Sharing out the kinetic energy in H₈⁷⁺ as a piece of the honeycomb lattice

Nuclei 1–8, each of charge 1, are fixed in the xy plane at (0,1), (2,1), (3,0), (5,0), (6,1), (8,1), (9,0) and (11,0), with x in units of 0.25 and y in units of 0.25√3. An electron in ℝ³, at distances r₁, …, r₈ from them, has H = −½Δ − 1/r₁ − … − 1/r₈ in atomic units. How well do fragments of fewer than 8 nuclei bound its ground energy E from below?

Bounds are rounded outwards (lower ones down, upper ones up). Gaps, and the percentages of them closed, come from the printed bounds.

The point group C₂h makes the sites within {1,8}, {2,7}, {3,6} and {4,5} equivalent. The distances are
site | to 1 | to 2 | to 3 | to 4 | to 5 | to 6 | to 7 | to 8
1 | 0 | 0.5 | 0.866 | 1.32 | 1.5 | 2 | 2.29 | 2.78
2 | 0.5 | 0 | 0.5 | 0.866 | 1 | 1.5 | 1.80 | 2.29
3 | 0.866 | 0.5 | 0 | 0.5 | 0.866 | 1.32 | 1.5 | 2
4 | 1.32 | 0.866 | 0.5 | 0 | 0.5 | 0.866 | 1 | 1.5

If H is an average of Hamiltonians with charges on fewer sites, E is at least the average of their ground energies, since H's ground state is a trial state for each of these fragments. If each fragment's weight is shared among its images under C₂h, it's enough to match the total charges 2 on {1,8}, 2 on {2,7}, 2 on {3,6} and 2 on {4,5}. Single atoms do best with charge 8 each and the weights 1/4, 1/4, 1/4 and 1/4, which gives E ≥ −32. For more sites, a search with linear programs picks weights, and charges in steps of 0.5. Beyond pairs it skips some sets of sites, favouring the most spread out. Pairs are certified in spheroidal coordinates, larger fragments by Birman–Schwinger.

With nearest-neighbour pairs:
−½Δ − 4/r₁ − 4/r₂ (sites 0.5 apart) ≥ −17.65, weight 1/2
−½Δ − 4/r₃ − 4/r₄ (sites 0.5 apart) ≥ −17.65, weight 1/2
The charges add up: (1/2)(4) = 2 on {1,8}; (1/2)(4) = 2 on {2,7}; (1/2)(4) = 2 on {3,6}; (1/2)(4) = 2 on {4,5}. So E ≥ −(1/2)(17.65) − (1/2)(17.65) ≥ −17.65.

With all pairs:
−½Δ − 4/r₁ − 4/r₅ (sites 1.5 apart) ≥ −10.86, weight 1/2
−½Δ − 4/r₂ − 4/r₇ (sites 1.80 apart) ≥ −10.30, weight 1/4
−½Δ − 4/r₃ − 4/r₆ (sites 1.32 apart) ≥ −11.35, weight 1/4
The charges add up: (1/2)(4) = 2 on {1,8}; (1/4)(8) = 2 on {2,7}; (1/4)(8) = 2 on {3,6}; (1/2)(4) = 2 on {4,5}. So E ≥ −(1/2)(10.86) − (1/4)(10.30) − (1/4)(11.35) ≥ −10.85.

With triples:
−½Δ − 2/r₁ − 2.5/r₃ − 3/r₆ (sites 0.866, 2, 1.32 apart) ≥ −8.02, weight 107/737
−½Δ − 3/r₁ − 2.5/r₄ − 2.5/r₇ (sites 1.32, 2.29, 1 apart) ≥ −8.22, weight 280/737
−½Δ − 3.5/r₁ − 3/r₄ − 3/r₇ ≥ −10.51, weight 120/737
−½Δ − 3/r₂ − 2.5/r₄ − 3/r₇ (sites 0.866, 1.80, 1 apart) ≥ −10.13, weight 69/737
−½Δ − 2.5/r₃ − 1.5/r₄ − 3/r₆ (sites 0.5, 1.32, 0.866 apart) ≥ −9.03, weight 161/737
The charges add up: (107/737)(2) + (280/737)(3) + (120/737)(3.5) = 2 on {1,8}; (280/737)(2.5) + (120/737)(3) + (69/737)(6) = 2 on {2,7}; (107/737)(5.5) + (161/737)(5.5) = 2 on {3,6}; (280/737)(2.5) + (120/737)(3) + (69/737)(2.5) + (161/737)(1.5) = 2 on {4,5}. So E ≥ −(107/737)(8.02) − (280/737)(8.22) − (120/737)(10.51) − (69/737)(10.13) − (161/737)(9.03) ≥ −8.92.

With quadruples:
−½Δ − 1.5/r₁ − 2/r₃ − 2/r₅ − 2/r₇ (sites 0.866, 1.5, 2.29, 0.866, 1.5, 0.866 apart) ≥ −7.93, weight 3/8
−½Δ − 2/r₁ − 2/r₃ − 2/r₅ − 2.5/r₇ ≥ −8.94, weight 1/2
−½Δ − 1/r₁ − 2/r₃ − 2/r₅ − 2.5/r₈ (sites 0.866, 1.5, 2.78, 0.866, 2, 1.32 apart) ≥ −7.21, weight 1/8
The charges add up: (3/8)(1.5) + (1/2)(2) + (1/8)(3.5) = 2 on {1,8}; (3/8)(2) + (1/2)(2.5) = 2 on {2,7}; (3/8)(2) + (1/2)(2) + (1/8)(2) = 2 on {3,6}; (3/8)(2) + (1/2)(2) + (1/8)(2) = 2 on {4,5}. So E ≥ −(3/8)(7.93) − (1/2)(8.94) − (1/8)(7.21) ≥ −8.35.

All 8 nuclei together, with 11 Sturmian shells each, give −8.1341 ≤ E ≤ −8.1260 in 1.7 s. Gaps are measured from −8.1260.
fragments | site sets tried | lower | gap/(−E) | previous gap closed | added time
atoms | 4 | −32 | 294% | – | –
nearest-neighbour pairs | 4 | −17.65 | 117% | 60% | 60 ms
all pairs | 16 | −10.85 | 34% | 71% | 0.4 s
triples | 15 | −8.92 | 9.8% | 71% | 36 s
quadruples | 13 | −8.35 | 2.8% | 72% | 32 s

By weight, the chosen pairs are 1.53 apart, against 1.21 over all 28 pairs. Searching again without one pair and its equivalents takes −10.85 to −11.09 for {1,5}, −10.86 for {2,7} and −10.86 for {3,6}. The pair bound lets each fragment choose its own state, with these uncertified moments:
state | ⟨−½Δ⟩ | ⟨1/r⟩ at 1,8 | ⟨1/r⟩ at 2,7 | ⟨1/r⟩ at 3,6 | ⟨1/r⟩ at 4,5
{1,5}, charges 4, 4 | 7.34 | 2.27 | – | – | 2.27
{2,7}, charges 4, 4 | 7.65 | – | 2.24 | – | –
{3,6}, charges 4, 4 | 7.14 | – | – | 2.31 | –
all 8 | 2.5 | 0.788 | 1.20 | 1.47 | 1.85
On average they pay 7.37 of kinetic energy for 18.2 of attraction, where the real state pays 2.5 for 10.6.

The nuclei repel by at least 30.64, so the −17.65 from nearest-neighbour pairs, unlike the atoms' bound, puts this geometry above −0.5, the energy of hydrogen and 7 distant bare nuclei.